Ground-state energy of soft matter in 7 dimensions with the contact repulsion max(0, 1 − r/1.6)³

Identical classical particles lie in 7 dimensions at mean density 1, with the pair energy v(r) = max(0, 1 − r/1.6)³. They may coincide. Bound e₀, the infimum of the energy per particle e over all periodic configurations, with any cell and any number of particles in it.

Bounds are rounded outwards (lower ones down, upper ones up). Unless stated otherwise, gaps come from the printed bounds, and shares of the gap are rounded so that they add up.

Poisson summation gives, for any smooth and rapidly falling radial h,
e = [ĥ(0) − h(0)]/2 + ½ Σ n (v − h)(r) + ½ Σ m ĥ(k),
where n is the mean number of partners at distance r, m ≥ 0 is the Bragg intensity at |k| > 0 (1 for each reciprocal vector of a lattice), and transforms use exp(−2πik·x). The first term is Cohn and Kumar's bound if h ≤ v and ĥ ≥ 0. Numerically v̂(0) = 1.057, and v̂ stays above −10⁻⁵ up to k = 4.

The best trial crystal from a wider scan, and four of its rivals, with each pair on a site costing v(0) = 1. Both v and e use the unrounded r, and e covers all shells, with the tail bounded.
crystal | per site | first three r (n) on other sites | v(r) | e, at most
D₇⁺ | 1 | 1.323 (64), 1.414 (84), 1.936 (448) | 0.00520, 0.00157, 0 | 0.2321
E₇* | 1 | 1.287 (56), 1.486 (126), 1.966 (576) | 0.00749, 0.000362, 0 | 0.2326
D₇* | 1 | 1.104 (14), 1.461 (128), 1.561 (84) | 0.0298, 0.000662, 1.40×10⁻⁵ | 0.2514
D₇⁺ | 2 | 1.461 (128), 1.561 (168), 2.138 (896) | 0.000662, 1.40×10⁻⁵, 0 | 0.544
E₇ | 2 | 1.486 (252), 2.102 (1512), 2.574 (4144) | 0.000362, 0, 0 | 0.546
Thick alternating slabs of two crystals do better: E₇* with 1 per site (volume 0.97 per particle, e ≤ 0.2482) and D₇⁺ with 1 per site (volume 1.01 per particle, e ≤ 0.2266). The lever rule gives them 1/4 and 3/4 of the particles, so e₀ ≤ 0.2320.

A certificate of degree 3. With x = πr² and y = πk², the transform takes x, x², x³ times e⁻ˣ to 3.5 − y, 15.75 − 9y + y², 86.625 − 74.25y + 16.5y² − y³ times e⁻ʸ. So
h = (0.6 + 0.034x + 0.0963x² − 0.0154x³) e⁻ˣ has
ĥ = (0.9017 + 0.24275y − 0.1578y² + 0.0154y³) e⁻ʸ.
Interval arithmetic proves h ≤ v and ĥ ≥ 0. It's nearly tight at r = 0.8 (v = 0.1250, h = 0.1249), r = 1.46 (v = 0.0006699, h = 0.0006441) and k = 1.37 (ĥ = 1.0×10⁻⁵). With ĥ(0) = 0.90170 it gives e₀ ≥ 0.150.

Higher degrees, verified in the same way, with the best of five widths. Gaps are relative to the upper bound. The shells (uncertified) are the first with a weight over 0.001 in the relaxed optimum, the cheapest n, m ≥ 0 that obey Poisson's formula to that degree. No configuration need have them.
degree | x/πr² | r (n) | k (m) | lower bound | gap | seconds (for that width)
3 | 1 | 0.801 (1.03), 1.455 (247) | 1.374 (172) | 0.1549 | 33% | 0.1
7 | 1 | 0.864 (1.66), 1.423 (188), 2.088 (1846) | 1.328 (123), 1.992 (1388) | 0.2083 | 10% | 0.1
15 | 1 | 0.872 (1.66), 1.413 (175), 2.014 (1172) | 1.322 (116), 1.935 (968) | 0.2185 | 5.8% | 0.1
27 | 1 | 0.873 (1.67), 1.412 (174), 2.008 (1128) | 1.322 (116), 1.931 (941) | 0.2191 | 5.6% | 0.3
41 | 1.5 | 0.873 (1.66), 1.412 (174), 2.008 (1126) | 1.322 (116), 1.931 (941) | 0.2191 | 5.6% | 0.5
So 0.2191 ≤ e₀ ≤ 0.2320.

The gap, from unrounded values, shell by shell in the best trial state (within a slab, m is multiplied by its density):
crystal, per site | shell | n or m | share of gap
E₇*, 1 | r = 1.281 | 56 | 11.3%
E₇*, 1 | r = 1.48 | 126 | 7.6%
E₇*, 1 | k = 1.352 | 130 | 3.8%
E₇*, 1 | k = 1.912 | 779 | 0.3%
D₇⁺, 1 | r = 1.325 | 64 | 18.9%
D₇⁺, 1 | r = 1.416 | 84 | 0.1%
D₇⁺, 1 | k = 1.321 | 63.4 | under 0.1%
D₇⁺, 1 | k = 1.412 | 83.2 | 42.2%
The density difference between the slabs, which is intensity near k = 0, supplies 1.2%. Farther shells supply 14.6%.

The last h also proves e₀ ≥ 0.4942ρ − 0.2751 at every density ρ.